Grand potential of free fermions on the pyrochlore lattice at T = 1/2

The infinite pyrochlore lattice has sites A, B, C and D in each cell (r₁,r₂,r₃). The bonds are A–B, A–B(−1,0,0), A–C, A–C(0,−1,0), A–D, A–D(0,0,−1), B–C, B–C(1,−1,0), B–D, B–D(1,0,−1), C–D, C–D(0,1,−1) and their translates, where a bare letter means cell 0. Spinless fermions hop with the one-particle matrix h, whose elements are −1 on every bond, with site energies 1 on A and −1 on B, C, D measured from the chemical potential. With Boltzmann's constant 1, bound W = −1/4 − T ln 2 − Ω, where Ω is the grand potential per site.

Bounds are rounded outwards (lower ones down, upper ones up), and the gaps between them come from the printed numbers.

Over h's eigenvalues ε, Ω = ⟨ε⟩/2 − T⟨ln 2cosh(ε/2T)⟩. So W is the mean of g(x) = (1/2) ln cosh(√x) over the spectrum of x = h². As a sum of T ln(1 + x/ν²) over Matsubara frequencies ν, g has derivatives of alternating sign. The largest absolute row sum of h is 7, so x ≤ 49.

Summing the squares in a row of hᵏ gives the diagonal of h²ᵏ.
At A, h²: 7×1² = 7; h⁴: 7² + 6×2² + 18×1² = 91; h⁶: 6×16² + 13×5² + 6×3² + 6×2² + 42×1² = 1981; h⁸: 91² + 6×66² + 12×33² + 6×26² + 6×12² + 12×10² + 12×9² + 12×7² + 6×6² + 24×2² + 54×1² = 55531.
At B, C and D, h²: 7×1² = 7; h⁴: 7² + 4×4² + 2×2² + 18×1² = 139; h⁶: 27² + 4×20² + 2×16² + 8×7² + 10×5² + 6×2² + 42×1² = 3549; h⁸: 139² + 4×102² + 2×66² + 4×43² + 4×42² + 4×35² + 2×34² + 4×33² + 2×20² + 4×16² + 8×11² + 16×10² + 12×9² + 4×7² + 2×6² + 24×2² + 54×1² = 101451.

For k = 0, 1, …, the moments mₖ = ⟨xᵏ⟩ begin 1, 7, 127, 3157, 89971, 2780797, 90960829, 3103420831. The means of (49 − x)xᵏ begin 42, 216, 3066, 64722, 1627782, 45298224.

A Gauss, Radau or Lobatto rule replaces the spectrum by a few weighted nodes with the same moments up to order K, fixing none, one or both ends of x's range as nodes. The others are the roots of a polynomial that is orthogonal under the weight which vanishes at those ends. The rule integrates a Hermite interpolant of g, whose remainder has one sign, so rules with a node at 0 give lower bounds and the others upper bounds.
K = 1: Lobatto gives (6/7) g(0) + (1/7) g(49), so W ≥ 0.450.
   Gauss gives g(7), so W ≤ 0.979.
K = 2: Radau gives (78/127) g(0) + (49/127) g(127/7), so W ≥ 0.688.
   Radau gives (294/307) g(36/7) + (13/307) g(49) ≈ 0.759 + 0.134, so W ≤ 0.893.
K = 3: Lobatto gives 0.5466 g(0) + 0.4372 g(511/36) + 0.01621 g(49) ≈ 0 + 0.672 + 0.051, so W ≥ 0.723.
   Gauss, from the roots of 13x² − 378x + 995, gives 0.8246 g(2.927) + 0.1754 g(26.15) ≈ 0.433 + 0.388, so W ≤ 0.821.
K = 4: Radau, from the roots of 995x² − 38143x + 243278, gives 0.4219 g(0) + 0.4731 g(8.082) + 0.1050 g(30.25) ≈ 0 + 0.509 + 0.252, so W ≥ 0.761.
   Radau, from the roots of 2281x² − 57113x + 127211, gives 0.78267 g(2.4713) + 0.2112 g(22.57) + 0.006098 g(49) ≈ 0.3605 + 0.4285 + 0.0192, so W ≤ 0.809.
K = 5: Lobatto, from the roots of 127211x² − 4254535x + 22273398, gives 0.3725 g(0) + 0.4878 g(6.498) + 0.1368 g(26.95) + 0.002943 g(49) ≈ 0 + 0.454 + 0.308 + 0.009, so W ≥ 0.771.
   Gauss, from the roots of 17107x³ − 880423x² + 10714270x − 17192968, gives 0.7062 g(1.886) + 0.2362 g(15.75) + 0.05759 g(33.83) ≈ 0.262 + 0.387 + 0.148, so W ≤ 0.797.

Gaps are relative to the last row's midpoint, W ≈ 0.787, and some odd K are skipped.
K | W ≥ | W ≤ | gap/W
6 | 0.780 | 0.794 | 1.8%
7 | 0.7821 | 0.7896 | 0.95%
8 | 0.7843 | 0.7885 | 0.53%
10 | 0.7859 | 0.7872 | 0.17%
12 | 0.78652 | 0.78689 | 0.047%
14 | 0.78667 | 0.78680 | 0.017%
These rules and 14 exact moments took 0.7 s. The high-temperature series begins 7/4 − 127/24 + 3157/90 − 218501/720 ≈ −271.9, with growing terms. At K = 8, knowing only x ≤ 98 gives W ≤ 0.7891, and having no ceiling W ≤ 0.7896, which multiply the gap by 1.1 and 1.3.

Now reverse the hopping's sign on the C–D(0,1,−1) bonds.
At A, h²: 7×1² = 7; h⁴: 7² + 4×2² + 18×1² = 83; h⁶: 3×16² + 3×12² + 2×5² + 10×3² + 4×2² + 49×1² = 1405.
At B, h²: 7×1² = 7; h⁴: 7² + 2×4² + 4×2² + 18×1² = 115; h⁶: 23² + 2×20² + 16² + 3×12² + 10×5² + 8×3² + 4×2² + 42×1² = 2397.
At C and D, h²: 7×1² = 7; h⁴: 7² + 2×4² + 2×2² + 18×1² = 107; h⁶: 2×20² + 19² + 16² + 2×12² + 8² + 7×5² + 10×3² + 2×2² + 43×1² = 2085.
The moments become 1, 7, 103, 1993, 43475, 1013457, …, first differing at m₂. With the same K for both models, it takes K = 4 to prove that this lowers Ω, by W ≥ 0.814 against the old bound, W ≤ 0.809.